TM gap above band 3 of a hexagonal photonic crystal of round rods, with plane group p3

Light in the plane of an infinite crystal obeys −∇²E = (2πν)² εE, for the field perpendicular to the plane, where ν is 1 over the vacuum wavelength. The cell is spanned by two unit vectors 120° apart. With centres in fractional coordinates, ε = 6 in discs of radius 0.07 centred at (23/60, 1/3), (2/3, 0.05) and (0.95, 37/60); ε = 6 in a disc of radius 0.05 centred at (1/3, 2/3); and ε = 1 elsewhere. Bound max ν₃(k) and min ν₄(k) over the Brillouin zone.

Bounds, including that on |k|, are rounded outwards (lower ones down, upper ones up). So are the percentages that bound gap/midgap, which come from the printed bounds on ν.

Wave vectors are listed in the reciprocal basis, so exp(2πi G·r) is periodic for integers G = (h, j), and |G|² = (4/3)[h² + hj + j²]. The discs fill f = 3×π×0.07²/(√3/2) ≈ 0.05333 and π×0.05²/(√3/2) ≈ 0.009069 of the cell. So ε has mean 1.312 and Fourier coefficients 5 × Σ f F S, where F = 2J₁(x)/x at x = 2π|G| × radius, and S is the mean of exp(−2πi G·r) over the centres. These are the first few, with each entry calculated from unrounded values:

G | G² | x | F | S | coefficient
(1, 0) | 4/3 | 0.51, 0.36 | 0.968, 0.984 | −0.097 + 0.169i, −0.5 − 0.866i | −0.047 + 0.005i
(1, 1) | 4 | 0.88, 0.63 | 0.906, 0.951 | −0.443 + 0.788i, 1 | −0.064 + 0.190i
(2, 0) | 16/3 | 1.02, 0.73 | 0.876, 0.936 | 0.138 + 0.239i, −0.5 + 0.866i | 0.011 + 0.093i
(1, 2) | 28/3 | 1.34, 0.96 | 0.791, 0.889 | 0.487 − 0.076i, −0.5 + 0.866i | 0.083 + 0.019i
(2, 1) | 28/3 | 1.34, 0.96 | 0.791, 0.889 | −0.310 − 0.384i, −0.5 − 0.866i | −0.085 − 0.116i
(3, 0) | 12 | 1.52, 1.09 | 0.737, 0.859 | 0.725, 1 | 0.181
(2, 2) | 16 | 1.76, 1.26 | 0.660, 0.815 | −0.386 − 0.519i, 1 | −0.031 − 0.091i

Write [g] for a function's matrix in the kept plane waves. Ritz's method, with [ε], gives upper bounds. By Cauchy–Schwarz, multiplication by a positive g is at least the operator that is [1/g]⁻¹ on those waves and 0 on the rest. Apply that to g = c − ε, with a constant c > 6. The omitted waves then decouple and see ε = c. So replacing [ε] by c − [1/g]⁻¹ gives lower bounds, so long as each omitted wave has |k + G|² ≥ cν².

Symmetry and time reversal leave 1/6 of the zone, a triangle with corners Γ = (0, 0), K′ = (2/3, −1/3) and K = (1/3, 1/3). There |k| ≤ 0.667, so c = (least omitted |G| − 0.667)²/1.08², rounded down, serves up to ν = 1.08. Where a coarse search puts the edges:

waves | next G² | c | ν₃ at Γ | ν₄ at M = (1/2, 0) | time
13 | 16/3 | 2.31 | ≤ 0.875, no lower bound | ≤ 0.940, no lower bound | 4 ms
43 | 52/3 | 10.4 | [0.770, 0.838] | [0.877, 0.930] | 14 ms
121 | 48 | 33.6 | [0.8211, 0.8273] | [0.9180, 0.9235] | 66 ms
349 | 388/3 | 98.2 | [0.8251, 0.8266] | [0.92134, 0.92214] | 0.9 s

With 349 waves, the symmetry points and corners have:

k | vacuum ν² | ν₃ | ν₄
Γ | 0, 4/3 (×6) | [0.825, 0.827] | [0.961, 0.963]
M = (1/2, 0) | 1/3 (×2), 1 (×2) | [0.767, 0.769] | [0.921, 0.923]
K′ | 4/9 (×3), 16/9 (×3) | [0.589, 0.590] | [1.006, 1.008]

The quadratic form is convex in k. So on a triangle, the top Ritz value in the centre's three lowest states is greatest at a corner, and bounds ν₃ from above. Five triangles give ν₃ ≤ 0.8817:

corners | its ν there
Γ, (1/3, −1/6), (1/6, 1/6) | 0.8817, 0.8038, 0.8038
(1/6, 1/6), (1/3, −1/6), (1/3, 1/12) | 0.7743, 0.8334, 0.7648
(1/6, 1/6), (1/3, 1/12), K | 0.7459, 0.7648, 0.5966
(1/3, −1/6), (1/2, 0), K | 0.8739, 0.7791, 0.6857
(1/3, −1/6), K′, (1/2, 0) | 0.7486, 0.5990, 0.8119

For ν₄, take the lower-bound form, replace it by its tangent in k at the centre, and add a large penalty, of rank three, on its own three lowest states there. The least eigenvalue is then at most ν₄², and concave in k, so it's least at a corner. Five triangles give ν₄ ≥ 0.8743, as the worst cell keeps the better bound that the same test gave on a larger cell, from which it was cut:

corners | its ν there | bound kept from a larger cell
Γ, (1/3, −1/6), K | 0.9048, 0.8760, 0.9117 | –
(1/3, −1/6), (1/2, −1/4), (1/2, 0) | 0.9569, 0.9826, 0.8782 | –
(1/3, −1/6), (1/2, 0), (1/3, 1/12) | 0.9346, 0.9099, 0.9079 | –
(1/3, 1/12), (1/2, 0), K | 0.9362, 0.8856, 0.9916 | –
(1/2, −1/4), K′, (1/2, 0) | 0.9844, 0.9996, 0.8688 | 0.8743 on (1/3, −1/6), K′, (1/2, 0)

Now bisect the worst cell repeatedly, each half keeping its parent's bound if that is better.

triangles | max ν₃ ≤ | min ν₄ ≥ | gap/midgap ≥ | time
1 + 1 | 0.9468 | 0.8462 | not proved | 0.4 s
5 + 5 | 0.8817 | 0.8743 | not proved | 1.9 s
20 + 20 | 0.8268 | 0.9081 | 9.3% | 9.7 s
80 + 80 | 0.8266 | 0.9212 | 10.8% | 44 s

So 0.8266 < ν < 0.9212 has no TM mode. Conversely ν₃ ≥ 0.8251 at Γ and ν₄ ≤ 0.92214 at M = (1/2, 0), which encloses both edges and limits the ratio to 11.2%. Before rounding, the cutoff's uncertainty in those two levels makes up nearly all of the enclosures' combined width. Those two Ritz states hold 66% and 28% of their electric energy where ε = 6.

TE modes fill this gap: band 3 runs from below 0.64 at K′ to above 1.061 at Γ.

With 151 waves and other sizes:

radius | max ν₃ | min ν₄
0.055, 0.035 | [0.904, 0.914] | [0.960, 0.965]
0.065, 0.045 | [0.846, 0.854] | [0.933, 0.940]
0.075, 0.055 | [0.794, 0.802] | [0.898, 0.905]
0.085, 0.065 | [0.749, 0.757] | [0.858, 0.865]

Raising ε anywhere lowers every frequency, so 0.854 < ν < 0.898 stays free of TM modes even if each radius errs independently by up to 0.005.